Is FAgCl⁻ linear or bent?

Let ρ be the departure of the F–Ag–Cl angle of FAgCl⁻ from 180°, in radians, and model the bend as motion in a whole plane with radius ρ. In cm⁻¹,

H = −0.431∇² + V, V = 7031ρ² − 2011ρ⁴ + 503ρ⁶.

V was fitted to MP2/def2-TZVPPD energies along a relaxed scan to ρ = 0.8 (rms error 2 cm⁻¹), and K = 0.431 comes from the mass-weighted length of that path's inner part; the rounded numbers define H. Its levels E(n, ℓ) have n radial nodes and angular momentum ℓ. Bound γ = 1 − 4[E(0,1) − E(0,0)]/[E(1,0) − E(0,0)], which is −1 for a harmonic linear molecule and +1 for a rigidly bent one. All claims are about this model, not about experiment.

Bounds, including derived ones, are rounded outwards (lower ones down, upper ones up). Slacks come from the printed numbers.

V is lowest at 180°, with harmonic quantum 2√(0.431·7031) = 110.1. Put t = ρ². The uncertainty relation in sector ℓ is ⟨−∇²⟩⟨t⟩ ≥ (ℓ + 1)², so a line under V(t) gives a bound. V exceeds its tangent at t = b by (−2011 + 1006b + 503t)(t − b)², which is nonnegative only for b ≥ 1.99. For ℓ = 0, b = 1.99901 gives −0.02 + 2√(0.431·5021.0076), so E(0,0) ≥ 93. For ℓ = 1, b = 1.99901 gives −0.02 + 4√(0.431·5021.0076), so E(0,1) ≥ 186. For ℓ = 2, b = 1.9991 gives −0.38 + 6√(0.431·5021.1886), so E(0,2) ≥ 278.

From above, the radial function ρ^p exp(−kt) has ⟨tʲ⟩ = (p + 1)…(p + j)/(2k)ʲ and kinetic energy 2Kk(1 + ℓ²/p), or 2Kk at ℓ = 0. For ℓ = 0, p = 0 and k = 63.6 give kinetic energy 54.82320 and ⟨V⟩ = 55.27516 − 0.24858 + 0.00147, so E(0,0) ≤ 109.8513. For ℓ = 1, p = 1 and k = 63.4 give kinetic energy 109.30160 and ⟨V⟩ = 110.89905 − 0.75046 + 0.00592, so E(0,1) ≤ 219.4562. For ℓ = 2, p = 2 and k = 63.3 give kinetic energy 163.69380 and ⟨V⟩ = 166.61137 − 1.50566 + 0.01487, so E(0,2) ≤ 328.8144.

Barta's bound, the least local energy Hψ/ψ of a nodeless radial function, can follow the shape of V. The function exp(−44.128t)(1 + 0.593t)^(−33) has local energy

(109.814 + 126.428t + 607.333t² − 590.127t³ − 110.608t⁴ + 176.879t⁵)/(1 + 0.593t)²,

which dips to 109.8072 at t = 0.0034 and 109.8665 at t = 1.3. The table gives its minimum, checked by Sturm's theorem, and each bound's slack, which is its distance to the opposite bound in the last row of the final table, relative to the zero-point energy 109.9.

ℓ | Barta's function | bound | slack | slack of the tangent | slack from above
0 | exp(−44.128t)(1 + 0.593t)^(−33) | 109.807 | 0.040% | 15% | 0.00019%
1 | ρ exp(−38.88t)(1 + 0.413t)^(−60) | 219.426 | 0.027% | 30% | 0.00048%
2 | ρ² exp(−41.7t)(1 + 0.498t)^(−44) | 328.745 | 0.062% | 46% | 0.00077%

E(1,0) has a node, so Barta's bound does not reach it. Write V = −4 + 5023ρ² + (1 + 503ρ²)(ρ² − 2)², and replace the square of R = ρ² − 2 by RPR ≤ R², where P projects on N states of the oscillator in front (and likewise for ρR, with ρ times those states), as Bazley and Fox do. That lowers every level and leaves a finite matrix. With Ritz values from above, in N + 2 states:

N | E(0,0) | E(0,1) | E(0,2) | E(1,0) | γ | time
1 | [109.52, 109.86] | [218.47, 219.46] | [326.8, 328.9] | [294, 329] | [−1.39, −0.97] | 10 ms
2 | [109.8474, 109.8512] | [219.441, 219.456] | [328.779, 328.814] | [326.8, 328.6] | [−1.021, −1.003] | 10 ms
3 | [109.85105, 109.85110] | [219.45547, 219.45568] | [328.81298, 328.81357] | [328.529, 328.568] | [−1.00486, −1.00449] | 10 ms
4 | [109.85109, 109.85110] | [219.45567, 219.45568] | [328.81355, 328.81357] | [328.56698, 328.56771] | [−1.00452, −1.00450] | 10 ms

So in this model FAgCl⁻ is close to the linear limit. E(1,0) − E(0,2), which is zero for an oscillator, lies in [−0.24659, −0.24584].

Gaps and ratios use the printed bounds unless stated. Intermediate decimals and uncertified values are each rounded from full precision. The verdict uses the row N = 4.